The ground-state spin of Fe₆ as a sulfide-bridged octahedron

All 6 sites are Fe²⁺ (s = 2). H = Σ J Sᵢ·Sⱼ over 12 bonds (model values, cm⁻¹):
J = 150 on 1–2, 1–3, 2–6, 3–5, 4–5, 4–6
J = 50 on 1–5, 1–6, 2–3, 2–4, 3–4, 5–6
Without diagonalizing, which total spin from 0 to 12 has the least energy E(S)? M is the total Sᶻ.

Bounds are rounded outwards (lower ones down, upper ones up). Differences and the percentage come from the printed bounds.

Lieb–Mattis fails on the loop 1–2–3–1, with its 3 antiferromagnetic bonds. A best collinear state turns 2, 3, 4 down and frustrates 1–5, 1–6, 2–3, 2–4, 3–4, 5–6, for an energy −4800 + 2×1200 = −2400 and |M| = 0.

S(A) sums the spins on the sites A, and a ⊗ b → c gives the sizes of two spins and of their sum. In a coupled state Sᵢ acts as gᵢS(A) (projection theorem), with g = 1 at first. Joining A to B adds the energy K times the product S(A)·S(B), where K = Σ J gᵢgⱼ over the bonds between them:
  Align S(1,5) to 4: g = 1/2, inner bonds 50×4 = 200.
  Align S(2,4) to 4: g = 1/2, inner bonds 50×4 = 200.
  S(2,4) with S₆, 4 ⊗ 2 → 2: product (6 − 20 − 6)/2 = −10, K = 2×150×(1/2) = 150, energy −1500; g scales by (20 − 10)/6 = 5/3 and −2/3.
  S(2,4,6) with S₃, 2 ⊗ 2 → 4: product (20 − 6 − 6)/2 = 4, K = 2×50×(5/6) = 250/3, energy 1000/3; g scales by 1/2 and 1/2.
  S(1,5) with S(2,3,4,6), 4 ⊗ 4 → 0: product (0 − 20 − 20)/2 = −20, K = 2×150×(5/12)×(1/2) + 2×150×(1/2)×(1/2) + 2×50×(−1/3)×(1/2) = 725/6, energy −7250/3.
So min E ≤ 2×200 − 1500 + 1000/3 − 7250/3 = −9550/3, with S = 0. A matrix-product state certifies E(0) ≤ −3362.8. Any sector with a lower bound above that is out.

Split H − 500M into solvable pieces, whose minima add up to a lower bound. M′ is a piece's own M:
  50 S₁·S₂ − 100M′ is least at 2 ⊗ 2 → 1: 50×(−5) − 100×1 = −350; likewise S₁·S₃, S₂·S₆, S₃·S₅, S₄·S₅ and S₄·S₆
  25 S(1,2,3)² − 100M′ is least at spin 1: 25×2 − 100×1 = −50; likewise S(1,2,6)², S(1,3,5)², S(2,4,6)², S(3,4,5)² and S(4,5,6)²
Bonds in several pieces get their full J: 3×50 = 150 on 1–2 (and bonds equivalent by symmetry). The pieces' fields total 5×100 = 500 on every site. Subtract the squares' s(s+1) terms, 2700. The sum is −6×350 − 6×50 − 2700 = −5100, so at M = S, E(S) ≥ −5100 + 500S. That reaches −3362.8 at S ≈ 3.47, and excludes S ≥ 4.

A moment bound minimizes ⟨H⟩ requiring only ⟨O†O⟩ ≥ 0 for spin polynomials O of a given degree (at degree 3, scalars and vectors on connected sites), and that S² acts as S(S+1) in the moments used. Optimality adds two facts about a sector's lowest state: ⟨[H, Sᵢ·Sⱼ×Sₖ]⟩ = 0, and ⟨[O, [H, O]]⟩ ≥ 0 for O = Σ c Sᵢ·Sⱼ. Certified bounds on E(S) (costs are for S = 0), with a dash where one wasn't run:
S | multiplets | degree 1 (3 moments, <0.1 s) ≥ | degree 2 (20, <0.1 s) ≥ | + optimality (20, <0.1 s) ≥ | + degree 3 (91, 2 s) ≥ | trial ≤
0 | 65 | −3600.1 | −3386.1 | −3385.4 | −3364.5 | −3362.8
1 | 180 | −3500.1 | −3289.6 | −3286.2 | −3259.6 | −3254.4
2 | 260 | −3300.1 | −3085.1 | – | – | –
3 | 295 | −3000.1 | – | – | – | –
The spins not listed are already excluded.

Degree 1 removes S = 2 and 3; degree 2 removes S = 1. E(0) is enclosed to 1.7 cm⁻¹ (0.051% of 3362.8). So the ground state has S = 0, as the collinear state suggests. The lowest level of another spin lies between −3259.6 + 3362.8 = 103.2 and −3254.4 + 3364.5 = 110.1 cm⁻¹ higher.

Uncertified, symmetrized ⟨Sᵢ·Sⱼ⟩ at S = 0 in the last relaxation (trial state in brackets), for one bond of each symmetry class: −4.59 (−4.59) on 1–2, 2.56 (2.55) on 1–5.